A ±J spin glass on the ruby lattice, repeating every 24 sites

The infinite ruby lattice has sites (−1,−1), (2,−1), (1,1), (3,1), (−1,2), (1,3), repeated with periods (5,0) and (0,5), with metric R² = x² + xy + y². Spins σ = ±1 have H = −Σ J σσ′, with bonds on the pairs at R² = 3 and those at 4. The couplings have periods (10,0) and (0,10). A cell's sites are a (−1,−1), b (2,−1), c (4,−1), d (7,−1), e (1,1), f (3,1), g (6,1), h (8,1), i (−1,2), j (4,2), k (1,3), l (6,3), m (−1,4), n (2,4), o (4,4), p (7,4), q (1,6), r (3,6), s (6,6), t (8,6), u (−1,7), v (4,7), w (1,8), x (6,8). Two letters name a bond, which may cross into the next cell. Unless listed, J = 1.

Sample 1: J = −1 on au, cv, ek, gh, gl, hl, ip, lo, mt, or, ps, qu, sv, sx, tx.
Sample 2: J = −1 on au, aw, bv, ei, gl, jo, lo, no, qr, qu, rv, sx, tu.
Sample 3: J = −1 on ad, au, aw, dg, hl, im, jn, jo, no, ps, qr, st, sv.
Sample 4: J = −1 on ah, cf, du, dx, ek, gh, gj, gl, ip, jo, lo, mt, no, nq, or, qu, qw, rv, rw, tx.

Bound each sample's ground-state energy per cell, E₀, over all configurations of the infinite lattice.

Per cell, E = −S + 2W, where S is the sum of the strengths |J|, and W is that sum over the broken (positive) terms. A loop with a negative product of J is frustrated: it must break a bond. If such loops are weighted so that those through each term add to at most its strength, their total weight is at most W. Those tried here repeat no letter, and loops must close in the infinite lattice.

Sample 1 has S = 48. Its shortest candidates have 3 terms (adu, bcv, efk, ghl, imp), and the best weights give W ≥ 5. Breaking ad, bc, ef, gh, im in every cell would pay for these, but gives cvsx no break. Allowing up to 4, 5, 6, 7 terms (10, 23, 31, 42 candidates) gives 6, 6, 13/2, 7.
The certificate puts weight 1 on adgh, cvsx, dutx, norq, efkmpi, bcfjnke, himtspl. So E₀ ≥ −48 + 2·7 = −34.
Setting σ = +1 only on l, p, s, t, u breaks cv, du, ek, gh, mp, or, ps, so W = 7 and E₀ = −34. The shortest loops proved 71% of W. A ground state can break terms with spare strength only at zero density, and here these are au, aw, bv, bw, gj, gl, jo, lo, qu, qw, rv, rw.

Sample 2 has S = 48. Its shortest candidates have 3 terms (adu, bcv, ghl, qrw, stx), and the best weights give W ≥ 5. Breaking ad, bc, gh, qr, st in every cell would pay for these, but gives auqw no break. Allowing up to 4, 5, 6, 7, 8, 9 terms (10, 21, 29, 40, 76, 125 candidates) gives 6, 6, 6, 6, 13/2, 7.
The certificate puts weight 1 on adu, bcv, ghl, qrw, stx, ahipmkebw, efjnqutmi. So E₀ ≥ −48 + 2·7 = −34.
Setting σ = +1 only on o, r, u breaks aw, bv, du, ei, gl, rw, sx, so W = 7 and E₀ = −34. The shortest loops proved 71% of W. Strength is spare on cf, cx, dg, dx, fk, gj, jo, kn, lo, lp, no, or, ps, rv, sv.

Sample 3 has S = 48. Its shortest candidates have 3 terms (ghl, imp, jno, qrw, stx), and the best weights give W ≥ 5. Breaking gh, im, jn, qr, st in every cell would pay for these, but gives cvsx no break. Allowing up to 4, 5, 6 terms (10, 21, 29 candidates) gives 6, 13/2, 7.
The certificate puts weight 1 on ghl, imp, jno, qrw, stx, ahiebw, cfjgdx. So E₀ ≥ −48 + 2·7 = −34.
Setting σ = +1 only on a, g, h, i, j, s breaks ei, fj, gl, ip, no, qr, sx, so W = 7 and E₀ = −34. The shortest loops proved 71% of W. Strength is spare on ad, au, bc, bv, cv, du, ef, ek, fk, km, kn, lo, lp, mt, nq, or, ps, qu, rv, sv, tu.

Sample 4 has S = 48. Its shortest candidates have 3 terms (adu, efk, imp, stx), and the best weights give W ≥ 4. Breaking ad, ef, im, st in every cell would pay for these, but gives dutx no break. Allowing up to 4, 5, 6 terms (10, 18, 30 candidates) gives 6, 6, 8.
The certificate puts weight 1 on adu, efk, imp, stx, ahiebw, cfjgdx, kmtuqn, lorvsp. So E₀ ≥ −48 + 2·8 = −32.
Setting σ = +1 only on d, f, h, j, k, l, m, n, p, q, r breaks ad, dg, ef, hi, im, nq, ps, tx, so W = 8 and E₀ = −32. The shortest loops proved 50% of W. Strength is spare on bc, bv, cv, gh, gl, hl, jn, jo, no, qr, qw, rw.

All this took 0.4 s, with the cell's loops already listed.